Weighted clusters for the transverse-field Ising ferromagnet on the Kekulé honeycomb lattice, J = (−1, −0.5), h = 2

Spins 1/2 with Pauli matrices X, Y, Z sit on the infinite Kekulé honeycomb lattice. Its 2D cell has six sites (A1 to A6), and A6(0,−1) is A6 shifted by (0,−1) cells. Each cell's nine bonds form two symmetry classes:
class 1, J₁ = −1: A1–A2, A1–A4, A2–A3, A3–A6, A4–A5, A5–A6 (making hexagons)
class 2, J₂ = −0.5: A1–A6(0,−1), A2–A5(1,−1), A3–A4(1,0) (making dimers)
H = Σ J ZᵢZⱼ − h Σ Xᵢ counts each bond once, with h = 2. Bound the ground-state energy per site, e.

Bounds are rounded outwards (lower ones down, upper ones up). Unless stated otherwise, gaps and percentages come from the printed numbers.

Let z₁, z₂ be the means of ⟨ZZ⟩ over each class and x that of ⟨X⟩ over the sites. Then e = −z₁ − 0.25 z₂ − 2x. A site's X term anticommutes with its half of its bonds, of norm 1.25. Their squares add, so e ≥ −√(2² + 1.25²) ≥ −2.3585.

Any state bounds e from above. These repeat a unit along the given cell vectors, perhaps with commuting or disjoint gates on top, so that interval arithmetic can evaluate them on the infinite lattice.
optimized unit | repeated by | e ≤
six unentangled spins | (1,0) (0,1) | −2.05 + 10⁻⁶
six spins with 9 commuting gates exp(−iθSᶻSᶻ), one a bond, in local axes | (1,0) (0,1) | −2.1312
one 12-site cluster | (1,0) (1,−2) | −2.1312
one 12-site cluster joined by three 4-site gates | (1,0) (1,−2) | −2.1436

For Anderson's cluster bound, spread one cell's total couplings, −6 for z₁, −1.5 for z₂ and −12 for x, over the matching terms in a cluster, to make an operator W. Averaged over its symmetry copies, ⟨W⟩ = 6e in the ground state, so e ≥ λ/6 for its lowest eigenvalue λ. The weights can be tuned, and other terms added with weights that cancel over equivalent places, since neither changes that average. These are six of 44 clusters tried with tuned weights, each the best trade-off of bound and simplicity in its size range, except III, picked as a weaker contrast:
I, a class-2 bond with three of its four neighbours: A1, A6(0,−1), A4, A2, A5(0,−1)
II, a class-1 bond with its four neighbours: A1, A2, A3, A4, A6(0,−1), A5(1,−1)
III, a hexagon: A1, A4, A3(−1,0), A2(−1,0), A5(0,−1), A6(0,−1)
IV, A1 with its three neighbours and five further sites: A1, A6(0,−1), A2, A4, A3, A5, A6, A3(−1,0), A5(1,−1)
V, a class-1 bond with its four neighbours and four further sites: A1, A2, A3, A4, A6(0,−1), A5(1,−1), A5, A6, A3(−1,0), A4(1,0)
VI, a class-1 hexagon with its six neighbours: A1, A2, A3, A6, A5, A4, A1(0,1), A3(−1,0), A4(1,0), A6(0,−1), A2(−1,1), A5(1,−1)

The table has certified lower bounds on e, with the number of free weights in brackets. The gap is from a row's best bound to the best trial state's energy, relative to that energy's magnitude, 2.1436.
cluster | sites | bonds by class | equal weights | tuned weights | added pair terms | added three-site terms | gap | seconds
I | 5 | 3+1 | −2.2529 | −2.1971 (6) | −2.1875 (16) | −2.1874 (48) | 2.0% | 0.1
II | 6 | 3+2 | −2.2822 | −2.1774 (3) | −2.1729 (8) | −2.1729 (19) | 1.4% | 0.2
III | 6 | 3+3 | −2.2567 | none free | none free | none free | 5.3% | <0.1
IV | 9 | 6+3 | −2.2302 | −2.1630 (8) | −2.1604 (41) | not run | 0.78% | 0.8
V | 10 | 6+4 | −2.2544 | −2.1602 (8) | −2.1568 (49) | not run | 0.62% | 3
VI | 12 | 6+6 | −2.3102 | −2.1562 (1) | none free | not run | 0.59% | 1
On VI, tuned weights close 92% of the gap from −2.3102 and added pair terms none. The 5 sites of I beat the 6 of III by 0.0693.

Number the sites of V from 1 to 10. Each row's terms share its weight evenly.
for | terms | equal weight | mean in a ground state of that W | tuned weight
z₁ | 1–2 | −1 | 0.529 | −1.7
z₁ | 1–4, 2–3 | −2 | 0.528 | −2.7
z₁ | 3–8, 4–7 | −2 | 0.524 | −1.3
z₁ | 7–8 | −1 | 0.520 | −0.3
z₂ | 1–5, 2–6 | −0.75 | 0.197 | −1
z₂ | 3–10, 4–9 | −0.75 | 0.197 | −0.5
x | 1, 2 | −2.4 | 0.742 | −6.4
x | 3, 4 | −2.4 | 0.744 | −3.9
x | 5, 6 | −2.4 | 0.979 | −0.3
x | 7, 8 | −2.4 | 0.757 | −1.3
x | 9, 10 | −2.4 | 0.979 | −0.1
Equal weights let x be 0.742 on site 1 but 0.979 on the equivalent site 9. Tuning gives these two terms the weights −3.2 and −0.050, and both means become 0.893 in a mixture of the tuned W's lowest states. With these rounded weights, interval Cholesky factorization proves W ≥ −12.9616, so e ≥ −2.1603. The table's −2.1602 comes from a separate certificate, with the weights tuned to seven decimals.

That optimum still tells apart operators that the lattice makes equivalent. Added terms equalize the sets (a) and (b) in turn, each the best of up to four tried, using six of the 41 further free weights.
set | added terms | mean just before its turn | weight
(a) | Z₁Z₆, Z₂Z₅ | 0.185 | −0.082
(a) | Z₁Z₉, Z₂Z₁₀ | 0.173 | −0.169
(a) | Z₃Z₆, Z₄Z₅ | 0.207 | 0.124
(a) | Z₇Z₉, Z₈Z₁₀ | 0.234 | 0.127
(b) | Z₁Z₁₀, Z₂Z₉ | 0.160 | −0.182
(b) | Z₃Z₅, Z₄Z₆ | 0.180 | 0.069
(b) | Z₆Z₈, Z₅Z₇ | 0.212 | 0.071
(b) | Z₈Z₉, Z₇Z₁₀ | 0.195 | 0.042
The eleven earlier weights are now −2.156, −3.015, −0.845, 0.016, −1.097, −0.403, −8.314, −3.264, −0.284, 0, −0.138. With this rounding, W ≥ −12.9492, so e ≥ −2.1582, a gain of 0.0021. With unrounded weights, the two steps bring 66% and 34% of the gain. The table's −2.1568 comes from a separate certificate, with all 49 free weights tuned to seven decimals.

The best lower bound is the table's entry for VI with tuned weights, whose certificate isn't printed. So −2.1562 ≤ e ≤ −2.1436, which is 0.0936 to 0.1062 below the unentangled state's −2.05. Quantum Monte Carlo on 864 sites at temperature 1/10 gives an uncertified −2.1470 ± 0.0006.
uncertified mean | optimum of cluster VI | best trial state | difference × coefficient in e
z₁ | 0.3061 | 0.2648 | 0.0413
z₂ | 0.2220 | 0.1234 | 0.0247
x | 0.8973 | 0.9240 | −0.0534
The last column adds up to 0.0126, which is cluster VI's gap.

Retuning cluster V, without added terms, at other values of h gives these bounds, beside its uncertified means:
h | e ≥ | z₁ | z₂ | x
0.5 | −1.3004 | 0.96 | 0.96 | 0.20
1 | −1.4568 | 0.82 | 0.82 | 0.43
1.5 | −1.7461 | 0.53 | 0.49 | 0.73
2.5 | −2.6213 | 0.22 | 0.16 | 0.94
3 | −3.0986 | 0.18 | 0.11 | 0.96
4 | −4.0724 | 0.13 | 0.08 | 0.98
Used as a trial state at another h, the original ground state has energy e + (−x)(h − 2), which can't be below that row's bound. Since e ≤ −2.1436, h = 3 gives x ≤ (−3.0986 + 2.1436)/(−1) ≤ 0.955 and h = 1.5 gives x ≥ (−1.7461 + 2.1436)/0.5 ≥ 0.795.